Local energies of the spin-3/2 Ising chain with a field along x

Each site n ∈ ℤ has a spin Sₙ of length 3/2 (ħ = 1), and

H = Σₙ [−SᶻₙSᶻₙ₊₁ − 1.5 Sˣₙ].

Bound the ground-state energy per site, e, by Barta's inequality with Jastrow functions.

Bounds are rounded outwards (lower ones down, upper ones and ⟨H⟩ up), but a fraction's decimal after ≈ is rounded to the nearest. Gaps come from the printed bounds.

No off-diagonal element in the z basis is positive. The ground state is then nonnegative, so for any ψ > 0, e is an average of the local energy Hψ/ψ per site over configurations, and at least its minimum. For spins of length s and z component m, put ψ = φ Π √binomial(2s, s + m). A step from m to m ± 1 then contributes s ∓ m in place of a square root. Single and double arrows are m = ±½ and ±3/2.

For φ = 1 the local energy is −4.5 on the repeated pattern ⇑, −2.5 on ↑, −3 on ⇑↑, −1.5 on ⇑↓ and −3.5 on ⇑⇑↑, and a search of all patterns finds nothing lower than −4.5.

For φ = Πₙ u^((Sᶻₙ)²), lowering Sᶻₙ multiplies φ by u^(−2Sᶻₙ + 1) (with the values before the move).

pattern | local energy | at u = 7/5
⇑ | −2.25 − 2.25u⁻² | −3.3980
↑ | −1.75 − 0.75u² | −3.2200
⇑↑ | −1.5 − 1.125u⁻² − 0.375u² | −2.8090
⇑↓ | −1.125u⁻² − 0.375u² | −1.3090
⇑⇑↑ | −1.75 − 1.5u⁻² − 0.25u² | −3.0053

Each piece of the local energy depends on at most two consecutive spins, so a configuration is a path through overlapping words, and the lowest is a cycle. The table shows a few, including the lowest from a search of them all, the pattern ⇑, so e ≥ −333/98 ≈ −3.3980. In units of 1/2450, the pieces that depend on a word's last spin and on none later add up to −8325 on ⇑⇑, −9114 on ⇑↑, −5439 on ⇑↓, 2700 on ⇑⇓, −4650 on ↑⇑, −7889 on ↑↑, −6664 on ↑↓, −975 on ↑⇓, −975 on ↓⇑, −6664 on ↓↑, −7889 on ↓↓, −4650 on ↓⇓, 2700 on ⇓⇑, −5439 on ⇓↑, −9114 on ⇓↓, −8325 on ⇓⇓. With V equal to −789 on ⇑, 0 on ↑, 0 on ↓, −789 on ⇓, adding V(word without its first spin) − V(word without its last) brings each to −8325 or more.

For φ = Πₙ u^((Sᶻₙ)²) v^(2 SᶻₙSᶻₙ₊₁), lowering Sᶻₙ multiplies φ by u^(−2Sᶻₙ + 1) v^(−2Sᶻₙ₋₁ − 2Sᶻₙ₊₁).

pattern | local energy | at u = 5/4, v = 8/7
⇑ | −2.25 − 2.25u⁻²v⁻⁶ | −2.8963
↑ | −0.25 − 1.5v⁻² − 0.75u²v² | −2.9290
⇑↑ | −0.75 − 1.125u⁻²v⁻² − 0.75v⁻⁶ − 0.375u²v⁶ | −2.94342
⇑↓ | 0.75 − 1.125u⁻²v² − 0.75v⁶ − 0.375u²v⁻⁶ | −2.1245
⇑⇑↑ | −1.25 − 1.5u⁻²v⁻⁴ − 0.5v⁻⁶ − 0.25u²v⁶ | −2.9075

With words of three spins, the search finds no cycle below the pattern ⇑↑, so e ≥ −2.9435.

For φ = Πₙ u^((Sᶻₙ)²) v^(2 SᶻₙSᶻₙ₊₁) w^(2 SᶻₙSᶻₙ₊₂), lowering Sᶻₙ multiplies φ by u^(−2Sᶻₙ + 1) v^(−2Sᶻₙ₋₁ − 2Sᶻₙ₊₁) w^(−2Sᶻₙ₋₂ − 2Sᶻₙ₊₂).

pattern | local energy | at u = 20/17, v = 10/9, w = 22/21
⇑ | −2.25 − 2.25u⁻²v⁻⁶w⁻⁶ | −2.9035
↑ | −0.25 − 1.5v⁻²w⁻² − 0.75u²v²w² | −2.7636
⇑↑ | −0.75 − 1.125u⁻²v⁻²w⁻⁶ − 0.75v⁻⁶w⁻² − 0.375u²v⁶w² | −2.6831
⇑↓ | 0.75 − 1.125u⁻²v²w⁻⁶ − 0.75v⁶w⁻² − 0.375u²v⁻⁶w² | −1.5977
⇑⇑↑ | −1.25 − 1.5u⁻²v⁻⁴w⁻⁴ − 0.5v⁻⁶w⁻⁶ − 0.25u²v⁶w⁶ | −2.9021
⇑⇑↑↑ | −1 − 1.125u⁻²v⁻⁴w⁻² − 0.75v⁻⁴w⁻⁶ − 0.375u²v⁴w⁶ | −2.90393

With words of five spins, the search finds no cycle below the pattern ⇑⇑↑↑, so e ≥ −2.9040.

A matrix-product state of bond dimension 8 gives e ≤ −2.8200. Each row below optimizes one factor for every product of z components of its type and of even degree. The factors printed above were simplified, so a row of the same type can do better. A gap is the distance to −2.8200 as a fraction of |e| ≈ 2.8200.

products | factors | e ≥ | gap | some lowest patterns | ⟨H⟩ in ψ | time
one site | 1 | −3.323 | 18% | ⇑, ↑ | −1.883 | 0.01 s
pairs, distance ≤ 1 | 2 | −2.919 | 3.5% | ⇑, ↑, ⇑↑ | −2.574 | 0.01 s
pairs, distance ≤ 2 | 3 | −2.903 | 2.9% | ⇑, ⇑⇑↑, ⇑⇑↑↑ | −2.635 | 0.03 s
pairs, distance ≤ 3 | 4 | −2.897 | 2.7% | ⇑, ⇓, ⇑⇑⇑↑ | not computed | 0.1 s
degree ≤ 4, distance ≤ 2 | 12 | −2.841 | 0.74% | ⇑, ↑, ⇓ | −2.732 | 0.6 s
degree ≤ 4, distance ≤ 3 | 23 | −2.835 | 0.53% | ⇑, ⇓, ⇑↑ | not computed | 3 s

So local energies and that state give −2.835 ≤ e ≤ −2.8200. The lower bound comes from the optimized factors of the row “degree ≤ 4, distance ≤ 3”, by a separate certificate that is not printed. For comparison, locally translation-invariant density matrices on three spins give e ≥ −2.8284 (0.06 s), a gap of 0.0084, which is 1.8 times narrower than the 0.0150 of local energies. Altogether, with those density matrices, −2.8284 ≤ e ≤ −2.8200.